Bounds from closed walks for the attractive Hubbard model on a two-dimensional net with four-rings and four sites per cell at n = 1

Spin-½ electrons move on an infinite two-dimensional lattice with sites A, B, C and D in each cell. Each cell's bonds, with the far end's cell offset in brackets, are of five types:
  α: A–B, with t = 1
  β: C–D, with t = 1
  γ: B–A(0,1), with t = 1
  δ: A–A(1,1), B–B(1,1), with t = 1
  ζ: A–C, B–D, with t = 2
Coordination numbers are 5 for A and B, and 2 for C and D.

  H = −Σ_bonds t T_ij + Σ_sites U d_i,

with T_ij = Σ_σ (c†_iσ c_jσ + h.c.), n_i = n_i↑ + n_i↓ and d_i = n_i↑ n_i↓. Here U = −2. There is n = 1 electron per site, and e is the ground-state energy per site. What do closed walks prove about e and ⟨d⟩?

Bounds are rounded outwards (lower ones down, upper ones up). Gaps come from the printed bounds, as does the percentage after “at least”, which is rounded down.

The Langer–Mattis bound. The lattice is bipartite, so averaging over particle–hole conjugation makes every ⟨n_iσ⟩ = ½. Then b_iσ = (2n_i,−σ − 1)c_iσ has {b, b†} = 1 and ⟨{c, b†}⟩ = 0, so c and b obey Pauli's principle as two orbitals would. Since d = (c†b + b†c)/4 + n_σ/2, H is quadratic in them apart from U/4 per site, and a level ε of the hopping matrix gives the block [[ε, −0.25], [−0.25, 0]] for each spin. Filling the negative levels gives
  e ≥ −0.5 − avg √(ε² + 0.25),
where avg is the mean over that matrix's spectrum. The Fermi sea in a staggered potential ±Δ, averaged over its sign, has ⟨d_i⟩ = ¼ + m_i², m_i being its staggered shift of ⟨n_i↑⟩. With |U|m² ≥ 2Δm − Δ²/|U|,
  e ≤ −0.5 + Δ²/2 − avg √(ε² + Δ²).

At wave vector k the levels solve ε⁴ + (4 cos(k₁ + k₂))ε³ − (9 + 2 cos k₂ − 2 cos(2k₁ + 2k₂))ε² − (20 cos(k₁ + k₂))ε + 8 − 6 cos k₂ − 2 cos(2k₁ + 2k₂) = 0. Let w count the walks of j steps to each site, weighted by the product of their t. Then Σw², averaged over the start, is M_2j = avg ε^2j.
  From A (and likewise B), by j:
    1: 2 on C; 1 on A(−1,−1), B(0,−1), B, A(1,1). Σw² = 8.
    2: 8 on A; 4 on D; 2 on B(−1,−2), B(−1,−1), C(−1,−1), D(0,−1), B(1,0), B(1,1), C(1,1); 1 on A(−2,−2), A(0,−1), A(0,1), A(2,2). Σw² = 112.
    3: 21 on B; 20 on C; 17 on 3 sites; 6 on D(−1,−1), D(1,1); 4 on 3 sites; 3 on 8 sites; 2 on 3 sites; 1 on 4 sites. Σw² = 1916.
    4: 112 on A; 62 on D; 56 on B(−1,−1), B(1,1); 48 on B(−1,−2), B(1,0); 40 on C(−1,−1), C(1,1); 38 on D(0,−1); 32 on A(0,−1), A(0,1); 28 on A(−2,−2), A(2,2); 10 on C(−1,−2), C(1,0); 8 on D(−2,−2), D(2,2); 6 on 8 sites; 4 on 9 sites; 2 on 3 sites; 1 on 4 sites. Σw² = 36304.
  From C (and likewise D), by j:
    1: 2 on A; 1 on D. Σw² = 5.
    2: 5 on C; 4 on B; 2 on A(−1,−1), B(0,−1), A(1,1). Σw² = 53.
    3: 20 on A; 13 on D; 6 on B(−1,−1), B(1,1); 4 on B(−1,−2), C(−1,−1), D(0,−1), A(0,1), B(1,0), C(1,1); 2 on A(−2,−2), A(0,−1), A(2,2). Σw² = 749.
    4: 62 on B; 53 on C; 40 on A(−1,−1), A(1,1); 38 on B(0,−1); 16 on D(−1,−1), D(1,1); 10 on A(−1,0), A(1,2); 8 on 6 sites; 6 on 4 sites; 4 on 3 sites; 2 on 3 sites. Σw² = 12597.
    5: 286 on A; 177 on D; 152 on B(−1,−1), B(1,1); 106 on B(−1,−2), B(1,0); 102 on A(0,1); 96 on C(−1,−1), C(1,1); 84 on D(0,−1); 68 on A(0,−1); 64 on A(−2,−2), A(2,2); 20 on 6 sites; 18 on A(−2,−1), A(2,3); 16 on D(0,1); 14 on B(−1,0), B(1,2); 12 on 4 sites; 10 on B(−3,−3), B(3,3); 8 on 4 sites; 4 on 4 sites; 2 on 3 sites. Σw² = 235317.
Carried on to j = 6, this gives M_2 = (2 × 8 + 2 × 5)/4 = 6.5, M_4 = (2 × 112 + 2 × 53)/4 = 82.5, M_6 = (2 × 1916 + 2 × 749)/4 = 1332.5, M_8 = (2 × 36304 + 2 × 12597)/4 = 24450.5, M_10 = 482816.5 and M_12 = 9980536.5.

In x = ε², the square root has negative even derivatives and positive odd ones. So Gauss's quadrature overestimates its mean, and Radau's, with an extra node at x = 0, underestimates it.
  One Gauss node, at M_2: e ≥ −0.5 − √(6.5 + 0.25) ≥ −3.0981.
  One Radau node, at M_4/M_2 = 165/13 with weight M_2²/M_4 = 169/330, and Δ = 0.6: −0.5 + 0.18 − (161/330) × 0.6 − (169/330)√(165/13 + 0.36) gives e ≤ −2.4629.
More nodes are zeros of the orthogonal polynomials P_(j+1) = εP_j − a_j P_(j−1), with a_j = 6.5, 161/26, 2120/299, 282906/42665, ≈5.5747, ≈7.0956. Numbers marked ≈ are rounded from exact fractions, which the later steps use. An equation with ≈ has rounded coefficients, and the nodes solve the exact one. Each sum is of weight × square root, and its bound is certified from unrounded values.
  Gauss, to M_6: 23x² − 455x + 1060 = 0 at 2.69749 and 17.08512; 0.73571 × 1.71683 + 0.26429 × 4.16355 ≈ 2.36347, so e ≥ −2.8635.
  Radau, to M_8, Δ = 0.41: 1855x² − 48997x + 241610 = 0 at 6.56069 and 19.85279; 0.31525 × 0.41000 + 0.53372 × 2.59399 + 0.15103 × 4.47447 ≈ 2.18950, so e ≤ −2.6054.
  Gauss, to M_10: x³ − 31.988x² + 240.53x − 256.92 ≈ 0 at 1.27605, 9.48502 and 21.22707; 0.51418 × 1.23533 + 0.38057 × 3.12010 + 0.10525 × 4.63434 ≈ 2.31036, so e ≥ −2.8104.
  Radau, to M_12, Δ = 0.35: x³ − 39.084x² + 427.95x − 1181.1 ≈ 0 at 4.19391, 12.68032 and 22.20948; 0.24667 × 0.35000 + 0.44393 × 2.07760 + 0.23438 × 3.57810 + 0.07502 × 4.72567 ≈ 2.20180, so e ≤ −2.6405.
Walks of 16 steps give −2.7917 ≤ e ≤ −2.6563, and of 24 steps give −2.7822 ≤ e ≤ −2.6701, and of 32 steps give −2.7801 ≤ e ≤ −2.6754, in <0.1 s. By Radau's rule the lower formula is at most −2.7783.

Anderson's bound instead spreads one cell of H − μN over equivalent terms of an operator h on the sites A00 B00 C00 D00 A01 B11, numbered from 1, and takes its lowest level over all particle numbers. Sites are named by position, so B10 is site B of cell (1,0). The best weights, at μ = −1, round to
  h = −T_12 − T_34 − T_25 − 2 T_26 − 0.69 T_13 − 3.31 T_24 + 0.47 d_1 − 4.46 d_2 − 0.01 d_6 − 1.61 d_3 − 2.39 d_4 − 0.23 n_1 + 2.23 n_2 + 0.81 n_3 + 1.19 n_4.
With 0, 1, 2, … electrons the lowest levels are about 0.00, −2.90, −6.95, −7.45, −8.086, −8.088, −8.090, −8.090, −8.089, −7.45, −6.94, −2.89, 0.00. The proved minimum gives e ≥ [−8.0902 − 1 × 4]/4 ≥ −3.0226. A separate certificate, not shown, has less rounded coefficients, and its own minimum over all particle numbers gives −3.0219.
Below, U varies, and the best bounds' gap is relative to U/2 minus the upper bound.
U | Langer–Mattis | cluster | upper bound | gap
−0.5 | −2.3199 | −2.5985 | −2.2901 | 1.5%
−1 | −2.4635 | −2.7338 | −2.4174 | 2.4%
−2 | −2.7801 | −3.0219 | −2.6754 | 6.2%
−4 | −3.4927 | −3.6570 | −3.2426 | 20%
−8 | −5.1059 | −5.1419 | −4.7464 | 48%
The cluster is better in no row. At large |U| the two formulas tend to U/2 − 13/|U| and U/2 − 6.5/|U|.

At U = −2, a BCS state (on-site pair amplitudes up to 0.09) improves the upper bound to −2.6815, so at least 5% of the gap between the two 32-step bounds lies on the upper side. Thus −2.7801 ≤ e ≤ −2.6815. The lower bound comes from walks of 32 steps, by a separate certificate that is not shown. Since e is concave in U with slope ⟨d⟩, the chord to U = 0 gives ⟨d⟩ ≥ (−2.1884 + 2.6815)/2 ≥ 0.246, no better than the obvious ¼, and that to U = −8 gives ⟨d⟩ ≤ (−2.6815 + 5.1059)/6 ≤ 0.405. The bound −2.1884 at U = 0 is from the same Gauss rule. Uncertified, the 32-step lower bound's slope is 0.333, and the best trial state has 0.256.